Casimir bounds for Fe₅ as an edge-capped square

All 5 sites are Fe³⁺ (s = 5/2). H = Σ J Sᵢ·Sⱼ over 6 bonds (model values, cm⁻¹):
J = 40 on 1–2, 1–4, 2–3, 3–4
J = 20 on 1–5, 2–5
Bound E₀, the lowest of its 7776 energies, by splitting H into solvable pieces.

Bounds are rounded outwards (lower ones down, upper ones up). Gaps, the slack and its shares come from the printed numbers.

If H is a sum of pieces, E₀ is at least the sum of their lowest eigenvalues. S(A) sums the spins on the sites A, so S(A)² = Σ s(s+1) + 2Σ Sᵢ·Sⱼ. Two such spins of sizes a and b, coupled to c (written a ⊗ b → c), have S(A)·S(B) = [c(c+1) − a(a+1) − b(b+1)]/2. Images are under (1 2)(3 4).

Minimizing each bond, E₀ ≥ −4×40×(5/2)×(5/2 + 1) − 2×20×(5/2)×(5/2 + 1) = −1750. That would need S₁·S(2,4,5) = −3×8.75 = −26.25, below its minimum −21.25.

A star is a site with some of its neighbours. A linear program shares the couplings among stars:
  20 S₁·S(2,4,5) ≥ −20×(5/2)×(15/2 + 1) = −425; likewise S₂·S(1,3,5)
  20 S₃·S(2,4) ≥ −20×(5/2)×(5 + 1) = −300; likewise S₄·S(1,3)
Pairs in several pieces get their full J: 2×20 = 40 on 1–2, 1–4, 3–4 (and pairs equivalent by symmetry). So E₀ ≥ −2×425 − 2×300 = −1450. No weights do better: ⟨Sᵢ·Sⱼ⟩ = −7.5 on 1–2, 1–5, 2–5; −6.25 on 1–4, 2–3; −8.75 on 3–4 obeys all such inequalities at this energy. But it makes S(1,2,5)² = 26.25 + 2×(−3×7.5) = −18.75, below its minimum 0.75.

Adding triangles:
  10 S₁·S(2,4) ≥ −10×(5/2)×(5 + 1) = −150; likewise S₂·S(1,3)
  10 S(1,2,5)² ≥ 10×(1/2)×(3/2) = 7.5
  20 S₃·S(2,4) ≥ −20×(5/2)×(5 + 1) = −300; likewise S₄·S(1,3)
  10 S₁·S₄ ≥ −10×(5/2)×(5/2 + 1) = −87.5; likewise S₂·S₃
Pairs in several pieces get their full J: 20 + 2×10 = 40 on 1–2, 1–4; 2×20 = 40 on 3–4 (and pairs equivalent by symmetry). Subtract the squares' s(s+1) terms, 30×8.75 = 262.5. So E₀ ≥ −2×150 + 7.5 − 2×300 − 2×87.5 − 262.5 = −1330. Bicliques such as S(1,3)·S(2,4) gain nothing.

S(A)², S(B)² and S(A)·S(B) commute, so mixed pieces are solvable too, bonded or not:
  12.2 S₁·S(2,4,5) + 2.4 S(2,4,5)² is least at 5/2 ⊗ 11/2 → 3: 12.2×(−16.25) + 2.4×35.75 = −112.45 [2 images]
  7.8 S₁·S(2,4) ≥ −7.8×(5/2)×(5 + 1) = −117; likewise S₂·S(1,3)
  −4.8 S₃·S(1,5) + 1.5 S(1,5)² is least at 5/2 ⊗ 4 → 13/2: −4.8×10 + 1.5×20 = −18 [2 images]
  20 S₃·S(2,4) ≥ −20×(5/2)×(5 + 1) = −300; likewise S₄·S(1,3)
Pairs in several pieces get their full J: 2×12.2 + 2×7.8 = 40 on 1–2; 4.8 − 4.8 = 0 on 1–3, 3–5; 20 + 12.2 + 7.8 = 40 on 1–4; 12.2 + 4.8 + 3 = 20 on 1–5; 2×20 = 40 on 3–4 (and pairs equivalent by symmetry). Subtract the squares' s(s+1) terms, 20.4×8.75 = 178.5. So E₀ ≥ −2×112.45 − 2×117 − 2×18 − 2×300 − 178.5 = −1273.4.

Any state's mean energy bounds E₀ from above. A collinear state with 2, 4 down frustrates 1–5 and gives −4×250 − 125 + 125 = −1000. In a coupled state Sᵢ acts as gᵢS(A) (projection theorem), with g = 1 at first. Joining A to B adds the energy K times the product S(A)·S(B), where K = Σ J gᵢgⱼ over the bonds between them:
  Align S(1,3) to 5: g = 1/2.
  Align S(2,4) to 5: g = 1/2.
  S(1,3) with S(2,4), 5 ⊗ 5 → 0: product (0 − 30 − 30)/2 = −30, K = 4×40×(1/2)×(1/2) = 40, energy −1200.
So E₀ ≤ −1200, with S = 5/2 carried by S₅.

method | certified E₀ | relative gap to −1215.3
6 bonds | ≥ −1750.0 | 44%
+ 11 stars | ≥ −1450.0 | 19%
+ 1 triangle | ≥ −1330.0 | 9.4%
+ 1 biclique | ≥ −1330.0 | 9.4%
8 pieces as above | ≥ −1273.4 | 4.8%
best mixed pieces found (<0.1 s) | ≥ −1273.1 | 4.8%
SDP, ⟨O†O⟩ ≥ 0 for O linear in the spins (6 moments, <0.1 s) | ≥ −1432.8 | 18%
SDP, O quadratic (37 moments, <0.1 s) | ≥ −1225.2 | 0.81%
collinear | ≤ −1000.0 | 18%
coupled | ≤ −1200.0 | 1.3%
diagonalization (blocks ≤ 120, <0.1 s) | −1215.4 to −1215.3 | 0

Uncertified ⟨Sᵢ·Sⱼ⟩, averaged over images, in the ground state (coupled state in brackets): −6.50 (−7.50) on 1–2, −7.25 (−7.50) on 1–4, −1.88 (0.00) on 1–5, −7.49 (−7.50) on 3–4. The last split's slack, −1215.3 + 1273.4 = 58.1, divides among its pieces by how far their means in that state (from unrounded correlations) exceed their minima:
piece | mean | minimum | share with images
7.8 S₁·S(2,4) | −107.3 | −117 | 33%
−4.8 S₃·S(1,5) + 1.5 S(1,5)² | −8.8 | −18 | 32%
20 S₃·S(2,4) | −294.9 | −300 | 18%
12.2 S₁·S(2,4,5) + 2.4 S(2,4,5)² | −107.4 | −112.45 | 17%

Diagonalization finds S = 3/2 for the ground state, not the coupled state's 5/2. It puts other total spins, led by 5/2, above −1213.4, so at least 1.9 cm⁻¹ higher.